A nuclear rotor with two frozen quasiparticles at spin 11: bounds from sums of squares

A rigid core with rotational constants a_k = 6, 1, 2 carries a fixed angular momentum j = (11/2, 0, 13/2). Its energy is Σ a_k (S_k − j_k)², less the constant 266. On the 23 states of S = 11, with [S_x, S_y] = iS_z,
H = 6 S_x² + S_y² + 2 S_z² − 66 S_x − 26 S_z.
Bound the lowest eigenvalue E.

Bounds are rounded outwards (lower ones down, upper ones up). Gaps and percentages come from the printed numbers, unless stated otherwise.

A coherent state along the unit vector n has ⟨S_x²⟩ = 115.5 n_x² + 5.5, so ⟨H⟩ = 693 n_x² + 115.5 n_y² + 231 n_z² − 726 n_x − 286 n_z + 49.5. At n = (0.57, 0, √0.6751), E ≤ −218.20. At the unrounded minimum the curvatures of ⟨H⟩/S are 10.66 and 88.31, so harmonic fluctuations would lower its −218.207 by (√88.31 − √10.66)²/4, to −227.609 (uncertified). With m the projection on the unrounded best n, the states m = 10 and 9 lie 49.5 and 99.9 above m = 11, and |⟨11|H|9⟩| ≈ 28.1. Mixing m ≥ 9 gives E ≤ −225.739, m ≥ 7 gives E ≤ −227.201, m ≥ 3 gives E ≤ −227.647 and m ≥ −5 gives E ≤ −227.660.

Berezin–Lieb. H is an integral over coherent-state projectors, which resolve the identity, of a function found by S_x → 12 n_x and S_x² → 12·12.5 n_x² − 6. So E is at least that function's minimum on the sphere. The function is 900 n_x² + 150 n_y² + 300 n_z² − 792 n_x − 312 n_z − 54. Adding −120 (n² − 1) and completing squares, E ≥ −54 + 120 − 396²/780 − 156²/180 ≥ −270.25.

Real squares. Adding −0.66 times the Casimir S_x² + S_y² + S_z² = 132 gives H − 87.12 = 5.34 S_x² + 0.34 S_y² + 1.34 S_z² − 66 S_x − 26 S_z. Completing each square, E ≥ 87.12 − 33²/5.34 − 13²/1.34 ≥ −242.94. Equality would need the sharp values S_x ≈ 6.18, S_y = 0 and S_z ≈ 9.70, against ΔS_x ΔS_y ≥ |⟨S_z⟩|/2 ≈ 4.85.

Complex squares are positive too, and bring in the commutators:
A = 5.4 S_x + 1.39 iS_y − 32.88, A†A = 29.16 S_x² + 1.9321 S_y² − 355.104 S_x − 7.506 S_z + 1081.0944,
B = 1.4 S_z − 0.24 iS_y − 12.305, B†B = 0.0576 S_y² + 1.96 S_z² − 0.336 S_x − 34.454 S_z + 151.413025.
With −0.6 times the Casimir,
H − 79.2 = 5.4 S_x² + 0.4 S_y² + 1.4 S_z² − 66 S_x − 26 S_z = A†A/5.4 + B†B/1.4 + r S_y² − 32.88²/5.4 − 12.305²/1.4,
where r = 0.4 − 1.39²/5.4 − 0.24²/1.4 ≈ 0.0011 > 0. So E ≥ 79.2 − 32.88²/5.4 − 12.305²/1.4 ≥ −229.16.

Diagonalization gives E ≤ −227.66012, which is about 9.45 below the best coherent state's −218.207. Gaps are shares of that 9.45. The ground state's unrounded moments give ⟨A†A/5.4⟩ ≈ 0.45, ⟨B†B/1.4⟩ ≈ 1.0 and ⟨r S_y²⟩ ≈ 0.015. The harmonic estimate is too high by 0.54%. The best sums of squares of polynomials of degree d in the spin give these bounds, beside the (uncertified) moments of their dual solutions. Each row has its own certificate, which isn't printed, so d = 1 can beat the rounded squares above.
d | operators | E ≥ | gap | ⟨S_x²⟩ | ⟨S_y²⟩ | ⟨S_z²⟩ | ⟨S_x⟩ | ⟨S_z⟩ | time
1 | 4 | −229.13175 | 16% | 38.10 | 16.91 | 76.99 | 6.08 | 8.74 | 20 ms
2 | 9 | −227.66018 | 0.00063% | 38.64 | 13.97 | 79.39 | 6.10 | 8.83 | 60 ms
exact | – | −227.66013 | – | 38.64 | 13.97 | 79.39 | 6.10 | 8.83 | –

For other spins, with the linear terms multiplied by S/11, the energy, that scale and each method's gap are below. The row S = 11 uses the figures above, and the others unrounded ones.
S | E ≤ | scale | Berezin–Lieb | real squares | d = 1 | d = 2
5/2 | −7.40 | 1.50 | 791% | 246% | 70% | 0.025%
11/2 | −51.00 | 4.23 | 530% | 185% | 30% | ≤0.01%
11 | −227.66 | 9.45 | 451% | 162% | 16% | 0.00063%
22 | −955.81 | 20.1 | 411% | 150% | 8.0% | ≤0.01%
44 | −3910.84 | 41.6 | 391% | 143% | 4.1% | ≤0.01%